Ground-state bootstrap of a soft mode with three components

On the whole of ℝ³, with ħ = 1, H = ½(p_x² + p_y² + p_z²) + V and
  V = −(x² + y² + z²) − 0.25(x² + y² + z²)² + 0.5(x²y² + x²z² + y²z²) + 0.1(x² + y² + z²)³ − 2xy.
Bound the ground energy E₀ on both sides.

Bounds, including derived ones, are rounded outwards (lower ones down, upper ones up). Widths, growth factors and percentages come from the printed numbers.

Expanded, V = 0.1x⁶ + 0.3x⁴y² + 0.3x⁴z² + 0.3x²y⁴ + 0.6x²y²z² + 0.3x²z⁴ + 0.1y⁶ + 0.3y⁴z² + 0.3y²z⁴ + 0.1z⁶ − 0.25x⁴ − 0.25y⁴ − 0.25z⁴ − x² − 2xy − y² − z². The ground state is invariant under z → −z, (x, y) → (−x, −y) and (x, y) → (y, x). The partial derivatives of V are
  V_x = 0.6x⁵ + 1.2x³y² + 1.2x³z² + 0.6xy⁴ + 1.2xy²z² + 0.6xz⁴ − x³ − 2x − 2y
  V_y = 0.6x⁴y + 1.2x²y³ + 1.2x²yz² + 0.6y⁵ + 1.2y³z² + 0.6yz⁴ − y³ − 2x − 2y
  V_z = 0.6x⁴z + 1.2x²y²z + 1.2x²z³ + 0.6y⁴z + 1.2y²z³ + 0.6z⁵ − z³ − 2z
Stationarity, ⟨[H, O]⟩ = 0, gives
  O = xp_x: ⟨p_x²⟩ = 0.6⟨x⁶⟩ + 1.2⟨x⁴y²⟩ + 1.2⟨x⁴z²⟩ + 0.6⟨x²y⁴⟩ + 1.2⟨x²y²z²⟩ + 0.6⟨x²z⁴⟩ − ⟨x⁴⟩ − 2⟨x²⟩ − 2⟨xy⟩
  O = zp_z: ⟨p_z²⟩ = 0.6⟨x⁴z²⟩ + 1.2⟨x²y²z²⟩ + 1.2⟨x²z⁴⟩ + 0.6⟨y⁴z²⟩ + 1.2⟨y²z⁴⟩ + 0.6⟨z⁶⟩ − ⟨z⁴⟩ − 2⟨z²⟩
So E₀ = ⟨ε⟩, with ε = 0.4x⁶ + 1.2x⁴y² + 1.2x⁴z² + 1.2x²y⁴ + 2.4x²y²z² + 1.2x²z⁴ + 0.4y⁶ + 1.2y⁴z² + 1.2y²z⁴ + 0.4z⁶ − 0.75x⁴ − 0.75y⁴ − 0.75z⁴ − 2x² − 4xy − 2y² − 2z².

Every state has ⟨O†O⟩ ≥ 0, and the ground state also has ⟨O†[H, O]⟩ ≥ 0, as O cannot lower its energy. For O = ∂_x + W, with a polynomial W, these are ⟨P⟩ ≥ 0 and ⟨N⟩ ≥ 0, where
  P = xV_x + W² − W_x, N = ½V_xx − 2WV_x + 0.5|∇W|², and likewise in the other variables.

From below:
  O = ∂_x − 0.32x − 0.37y + 0.32x³ + 0.16x²y + 0.55xy² + 0.27xz² − 0.14y³ − 0.35yz²: P₁ = 0.7024x⁶ + 0.1024x⁵y + 1.5776x⁴y² + 1.3728x⁴z² + 0.0864x³y³ − 0.1376x³yz² + 0.8577x²y⁴ + 1.385x²y²z² + 0.6729x²z⁴ − 0.154xy⁵ − 0.4606xy³z² − 0.189xyz⁴ + 0.0196y⁶ + 0.098y⁴z² + 0.1225y²z⁴ − 1.2048x⁴ − 0.3392x³y − 0.4704x²y² − 0.1728x²z² − 0.3174xy³ + 0.0242xyz² + 0.1036y⁴ + 0.259y²z² − 2.8576x² − 2.0832xy − 0.4131y² − 0.27z² + 0.32
  O = ∂_y − 0.37x − 0.32y − 0.14x³ + 0.55x²y + 0.16xy² − 0.35xz² + 0.32y³ + 0.27yz²: P₂ = 0.0196x⁶ − 0.154x⁵y + 0.8577x⁴y² + 0.098x⁴z² + 0.0864x³y³ − 0.4606x³yz² + 1.5776x²y⁴ + 1.385x²y²z² + 0.1225x²z⁴ + 0.1024xy⁵ − 0.1376xy³z² − 0.189xyz⁴ + 0.7024y⁶ + 1.3728y⁴z² + 0.6729y²z⁴ + 0.1036x⁴ − 0.3174x³y − 0.4704x²y² + 0.259x²z² − 0.3392xy³ + 0.0242xyz² − 1.2048y⁴ − 0.1728y²z² − 0.4131x² − 2.0832xy − 2.8576y² − 0.27z² + 0.32
  O = ∂_z − 0.21z + 0.56x²z + 0.49xyz + 0.56y²z + 0.28z³: P₃ = 0.9136x⁴z² + 0.5488x³yz² + 2.0673x²y²z² + 1.5136x²z⁴ + 0.5488xy³z² + 0.2744xyz⁴ + 0.9136y⁴z² + 1.5136y²z⁴ + 0.6784z⁶ − 0.2352x²z² − 0.2058xyz² − 0.2352y²z² − 1.1176z⁴ − 0.56x² − 0.49xy − 0.56y² − 2.7959z² + 0.21
  ε − 0.5P₁ − 0.5P₂ − 0.5P₃ = 0.039x⁶ + 0.0258x⁵y − 0.01765x⁴y² + 0.0078x⁴z² − 0.0864x³y³ + 0.0247x³yz² − 0.01765x²y⁴ − 0.01865x²y²z² + 0.0455x²z⁴ + 0.0258xy⁵ + 0.0247xy³z² + 0.0518xyz⁴ + 0.039y⁶ + 0.0078y⁴z² + 0.0455y²z⁴ + 0.0608z⁶ − 0.1994x⁴ + 0.3283x³y + 0.4704x²y² + 0.0745x²z² + 0.3283xy³ + 0.0787xyz² − 0.1994y⁴ + 0.0745y²z² − 0.1912z⁴ − 0.08465x² − 1.6718xy − 0.08465y² − 0.33205z² − 0.425
This is −1.6 plus a sum of squares, whose exact Gram blocks have sizes 5, 8 and 5.
Hence E₀ ≥ −1.6.

Give weight 1 to x, y and z and weight 3 to each momentum. Both conditions, for all O up to a total weight, and stationarity, for products of two such O, form a semidefinite program in the moments. Its least and greatest ⟨H⟩ bound E₀, and its duals are checked exactly. The width between the bounds is relative to the zero-point energy, E₀ − min V ≈ 3.37.

constraints | free moments | lower | upper | width | seconds
⟨V⟩ with position moments only | 19 | −4.4259 | none | — | 0.05
weight 3, without ⟨O†[H, O]⟩ ≥ 0 | 19 | −1.58 | none | — | 0.08
weight 3 (23 operators) | 25 | −1.58 | 0.40 | 0.59 | 0.2
weight 4 (47 operators) | 56 | −1.17 | −0.40 | 0.23 | 0.4
weight 5 (86 operators) | 100 | −1.079 | −0.83 | 0.074 | 2
weight 6 (150 operators) | 160 | −1.05470 | −0.985 | 0.021 | 11
weight 7 (249 operators) | 254 | −1.054477 | −1.05403 | 1.3×10⁻⁴ | 71

Trial states give E₀ ≤ −0.75 (Hartree product) and E₀ ≤ −1.054429 (24 oscillator states a variable). The bootstrap's upper bound passes the first at weight 5.

With constraints left out at weight 5, each bound's distance from the opposite end of the best interval, [−1.054477, −1.054429], grows by the factor in brackets:

restriction | lower | upper
momenta appear in no product | −1.17 (×4.7) | 0.22 (×5.7)
no O above weight 3 mixes variables | −1.28 (×9.2) | 0.27 (×5.9)
⟨O†O⟩ only without momenta | −2.96 (×78) | −0.40 (×2.9)
⟨O†O⟩ only to weight 4 | −1.104 (×2.0) | −0.52 (×2.4)
no O of weight 5 acts on z | −1.113 (×2.4) | −0.67 (×1.7)

The same constraints bound other means. The further columns are uncertified.

mean of | certified at weight 5 | a loose optimum at weight 3, without ⟨O†[H, O]⟩ ≥ 0 | Hartree product state
x² | [0.85, 1.11] | 1.19 | 1.01
z² | [0.32, 0.56] | 0.43 | 0.29
xy | [0.53, 0.81] | 0.85 | 0.78
y²z² | [0.279, 0.321] | 0.24 | 0.29
x⁴ | [1.52, 2.09] | 2.27 | 1.72
p_x² | [0.84, 1.16] | 0.94 | 1.16

The covariance of x and y is in [0.53, 0.81], so they are correlated. The variance of x is at least 0.85, so the dipole sum rule makes its polarizability at least 4 × 0.85² ≥ 2.890. A Gaussian with variances 0.2, 0.2 and 0.28, centred at (0.9, 0.9, 0), gives E₀ ≤ −0.641, above the best upper bound by 12% of the zero-point energy.